Four bosons in a row of four wells, in one dimension

Four bosons (ħ = m = 1) move in the continuum on the whole line, in the potential v(x) = −5/cosh²(x + 3) − 5.5/cosh²(x + 1) − 5/cosh²(x − 1) − 5.5/cosh²(x − 3). They have the Gaussian repulsion w(r) = 2 exp(−4r²). E is the lowest level, and E′ the second level.

Bounds, including those on v, orbital energies and Onsager's cost, are rounded outwards (lower ones down, upper ones up). Gaps come from the printed numbers.

Cutting the line at ±7 with Neumann conditions can only lower E, and v ≥ −0.008 outside. With one, two, three or four particles out there, their repulsion dropped and the rest bounded as below, the energy is at least −14.995 − 0.008 = −15.003, −10.227 − 2 × 0.008 = −10.243, −5.240 − 3 × 0.008 = −5.264 or −4 × 0.008 = −0.032. So a lower bound for |x| < 7 holds on the whole line, up to −15.003.

Inside the cuts, orbitals 1 to 4 have energies of at least −5.240, −4.922, −4.481, −4.186. Dropping w gives E ≥ −4 × 5.240 = −20.960.

Onsager: w is positive definite, so the four particles with countercharges 0.2, 0.7, 0.6 and 0.3 at −3, −1, 1 and 3 have energy ≥ 0, self-terms included. In place of their repulsion, v gains 0.2w(|x + 3|) + 0.7w(|x + 1|) + 0.6w(|x − 1|) + 0.3w(|x − 3|), at a cost of ½(4 + 0.2² + 0.7² + 0.6² + 0.3²)w(0) + 0.74w(2) + 0.33w(4) + 0.06w(6) ≤ 4.981. The new levels inside the cuts give E ≥ −4 × 4.634 − 4.981 = −23.517, worse than dropping w.

A preliminary trial state gives E ≤ −19.51. Bazley's inequality w ≥ P[P(w + c)⁻¹P]⁻¹P − c holds for any projection P and shift c > 0. If P keeps the orbital products with energy under the cutoff −19.51 + 6c, all others stay at or above −19.51, and a finite matrix gives the bound. Projected singly, the pairs in the orbitals (1,1,1,1), even or odd under exchange, would trade means for harmonic means:
pair | number | ⟨w⟩ | 1/⟨1/(w + 0.2)⟩ − 0.2
(1,1) even | 6 | 0.518 | 0.126
First order is about −20.960 + 6 × 0.518 ≈ −17.852. The cutoff −18.31 keeps 26 states and gives −20.118. The best trial state's main configurations in the first eight orbitals have these uncertified weights.
orbitals | energy | in that matrix's lowest state | in the best trial state
(1,1,1,2) | −3 × 5.240 − 4.922 = −20.642 | 0.4323 | 0.4018
(1,1,1,1) | −4 × 5.240 = −20.960 | 0.4510 | 0.2036
(1,1,1,3) | −3 × 5.240 − 4.481 = −20.201 | 0.0460 | 0.1327
(1,2,2,2) | −5.240 − 3 × 4.922 = −20.006 | 0.0255 | 0.0608
(1,1,2,4) | −2 × 5.240 − 4.922 − 4.186 = −19.588 | 0.0058 | 0.0537
(1,1,2,3) | −2 × 5.240 − 4.922 − 4.481 = −19.883 | 0.0103 | 0.0404
(1,1,3,4) | −2 × 5.240 − 4.481 − 4.186 = −19.147 | 0.0034 | 0.0246
all others | – | 0.0257 | 0.0824

Rayleigh–Ritz with walls at ±7 gives upper bounds, and gaps are relative to w's effect, 1.41.
c | cutoff | Neumann states | lower | upper | gap | time
0.2 | −18.31 | 26 | −20.12 | −19.45 | 48% | 30 ms
0.5 | −16.51 | 68 | −19.82 | −19.49 | 23% | 30 ms
1 | −13.51 | 242 | −19.65 | −19.53 | 8.5% | 60 ms
2 | −7.51 | 1320 | −19.572 | −19.546 | 1.8% | 0.75 s
So −19.572 ≤ E ≤ −19.546. Removing particles in turn leaves three particles in [−14.995, −14.979], costing 4.551 to 4.593, then two particles in [−10.22670, −10.22668], costing 4.75230 to 4.76832, then one particle in [−5.23911, −5.23910], costing 4.98757 to 4.98760.

The same method encloses the other states.
state | bound without w (inside the cuts) | main orbitals and weight | lower | upper | minus E
second level | −20.642 | (1,1,2,2), 47% | −19.147 | −19.116 | [0.399, 0.456]
third level | −20.324 | (1,1,1,1), 21% | −18.895 | −18.867 | [0.651, 0.705]

Other repulsions give:
w | E | E′ − E
0.2 exp(−4r²) | [−20.6879, −20.6850] | [0.2907, 0.2965]
0.5 exp(−4r²) | [−20.397, −20.385] | [0.296, 0.320]
exp(−4r²) | [−20.053, −20.026] | [0.319, 0.377]
3 exp(−4r²) | [−19.294, −19.232] | [0.342, 0.614]